Ten quantum particles joined as a tree with four leaves: bounds from springs

Ten distinguishable particles of mass 1, except that number 6 has mass 4, move in the three-dimensional continuum at zero total momentum. They are bonded along 1–2, 1–3, 2–6, 2–9, 2–10, 3–4, 4–5, 6–7, 7–8, and H = Σpᵢ²/2mᵢ + Σ_bonds v(r), with ħ = 1. Bound the ground-state energy E for v = −1/r and v = r⁴.

Bounds are rounded outwards (lower ones down, upper ones up), and the constants in their formulas in the safe direction. Percentages come from the printed numbers.

If the kinetic energy is at least Σap², with each p conjugate to its bond, then E is at least the sum of the lowest levels e(a) of ap² + v. The naive split divides each particle's 1/2m equally among its bonds. Any springs kr²/2 on the bonds give a split that wastes nothing: if their ground state has ⟨r²⟩ = (3/2)D on a bond, then a = kD²/2 and p = Σₗ⟨rₗ·r⟩pₗ/⟨r²⟩ (optimized Hall–Post). In the tables D, a and e are rounded down in turn, and sums count each bond of a row. For k = 1 the normal modes' z = ω² solve (z − 1)²(4z⁷ − 58z⁶ + 322z⁵ − 862z⁴ + 1144z³ − 697z² + 174z − 13) = 0, and are 0.127, 0.362, 0.688, 1, 1, 2.23, 2.70, 3.44, 4.95, so Σω = ΣD ≈ 11.00.
bonds | naive a | D | a
1–2 | 1/4 + 1/8 = 3/8 | 1.20365 | 0.72438
1–3 | 1/4 + 1/4 = 1/2 | 1.27278 | 0.80998
2–6 | 1/8 + 1/16 = 3/16 | 0.90935 | 0.41345
2–9, 2–10 | 1/8 + 1/2 = 5/8 | 1.29864 | 0.84323
3–4 | 1/4 + 1/4 = 1/2 | 1.29134 | 0.83377
4–5 | 1/4 + 1/2 = 3/4 | 1.35774 | 0.92172
6–7 | 1/16 + 1/4 = 5/16 | 1.02338 | 0.52365
7–8 | 1/4 + 1/2 = 3/4 | 1.34885 | 0.90969

For v = −1/r, scaling gives e(a) = −0.25/a. The best springs obey k ∝ 1/D^(3/2), solved by iteration (0.09 s) and rounded.
bond | naive e | e at k = 1 | tuned k | D | a | e
1–2 | −0.6667 | −0.3452 | 0.35 | 2.0128 | 0.7089 | −0.3527
1–3 | −0.5000 | −0.3087 | 0.25 | 2.5155 | 0.7909 | −0.3161
2–6 | −1.3334 | −0.6047 | 1 | 0.9998 | 0.4998 | −0.5003
2–9 (×2) | −0.4000 | −0.2965 | 0.26 | 2.4630 | 0.7886 | −0.3171
3–4 | −0.5000 | −0.2999 | 0.22 | 2.7509 | 0.8324 | −0.3004
4–5 | −0.3334 | −0.2713 | 0.17 | 3.2686 | 0.9081 | −0.2754
6–7 | −0.8000 | −0.4775 | 0.7 | 1.2699 | 0.5644 | −0.4430
7–8 | −0.3334 | −0.2749 | 0.21 | 2.8209 | 0.8355 | −0.2993
Summing over bonds gives E ≥ −5.2669 (naive), −3.1752 (k = 1) and −3.1214 (tuned k). Parabolas α + 0.0874 kr²/2 that touch v lie above it, so envelope theory gives Σα + (3/2)Σω ≤ −4.1612 + 9.3844 × √0.0874, and E ≤ −1.3868. A Gaussian with variances sD has ⟨H⟩ ≤ 2.3461/s − 4.9856/√s, so E ≤ −2.6486 at s = 0.886. Write it as exp(−ρ²/4s). Any function of this hyperradius ρ sees at most −0.34758∇² − 25.178/ρ in 27 dimensions, the operator that reproduces those terms, so E ≤ −2.6979. On a tree, a product of two-body ground states has no cross terms, so E ≤ 7 e(1) + 2 e(5/8) ≤ −2.5500.
Thus −3.1214 ≤ E ≤ −2.6979. Relative to the best upper bound, the three splits fall short by 95%, 18% and 16%, and the envelope misses by 49%. Tuning the springs closes 11% of the gap left at k = 1.

For v = r⁴, scaling gives e(a) ≥ 3.79967 a^(2/3). The best springs obey k ∝ D, solved by iteration (0.1 s) and rounded.
bond | naive e | e at k = 1 | tuned k | D | a | e
1–2 | 1.975 | 3.06471 | 0.92 | 1.25679 | 0.72657 | 3.07088
1–3 | 2.393 | 3.30163 | 0.96 | 1.30122 | 0.81272 | 3.30907
2–6 | 1.244 | 2.10876 | 0.75 | 1.02821 | 0.39645 | 2.05055
2–9 (×2) | 2.777 | 3.39138 | 0.97 | 1.32470 | 0.85109 | 3.41242
3–4 | 2.393 | 3.36596 | 0.97 | 1.31110 | 0.83370 | 3.36578
4–5 | 3.136 | 3.59869 | 1 | 1.35883 | 0.92320 | 3.60254
6–7 | 1.749 | 2.46853 | 0.82 | 1.12224 | 0.51636 | 2.44557
7–8 | 3.136 | 3.56731 | 1 | 1.35630 | 0.91977 | 3.59361
Summing over bonds gives E ≥ 21.580 (naive), 28.25835 (k = 1) and 28.26284 (tuned k). Parabolas α + 4.06 kr²/2 that touch v lie below it, so envelope theory gives Σα + (3/2)Σω ≥ −8.063 + 15.980 × √4.06, and E ≥ 24.135. A Gaussian with variances sD has ⟨H⟩ ≤ 3.9952/s + 217.57 s², so E ≤ 28.620 at s = 0.209. Functions of its hyperradius see at most −0.59189∇² + 0.27787 ρ⁴ in 27 dimensions, so E ≤ 28.555. On a tree, a product of two-body ground states has no cross terms, so E ≤ 7 e(1) + 2 e(5/8) ≤ 32.153, as e(1) ≤ 3.79968.
Thus 28.26284 ≤ E ≤ 28.555. Relative to the best upper bound, the three splits fall short by 24%, 1.0% and 1.0%, and the envelope misses by 15%. Tuning the springs closes 2% of the gap left at k = 1.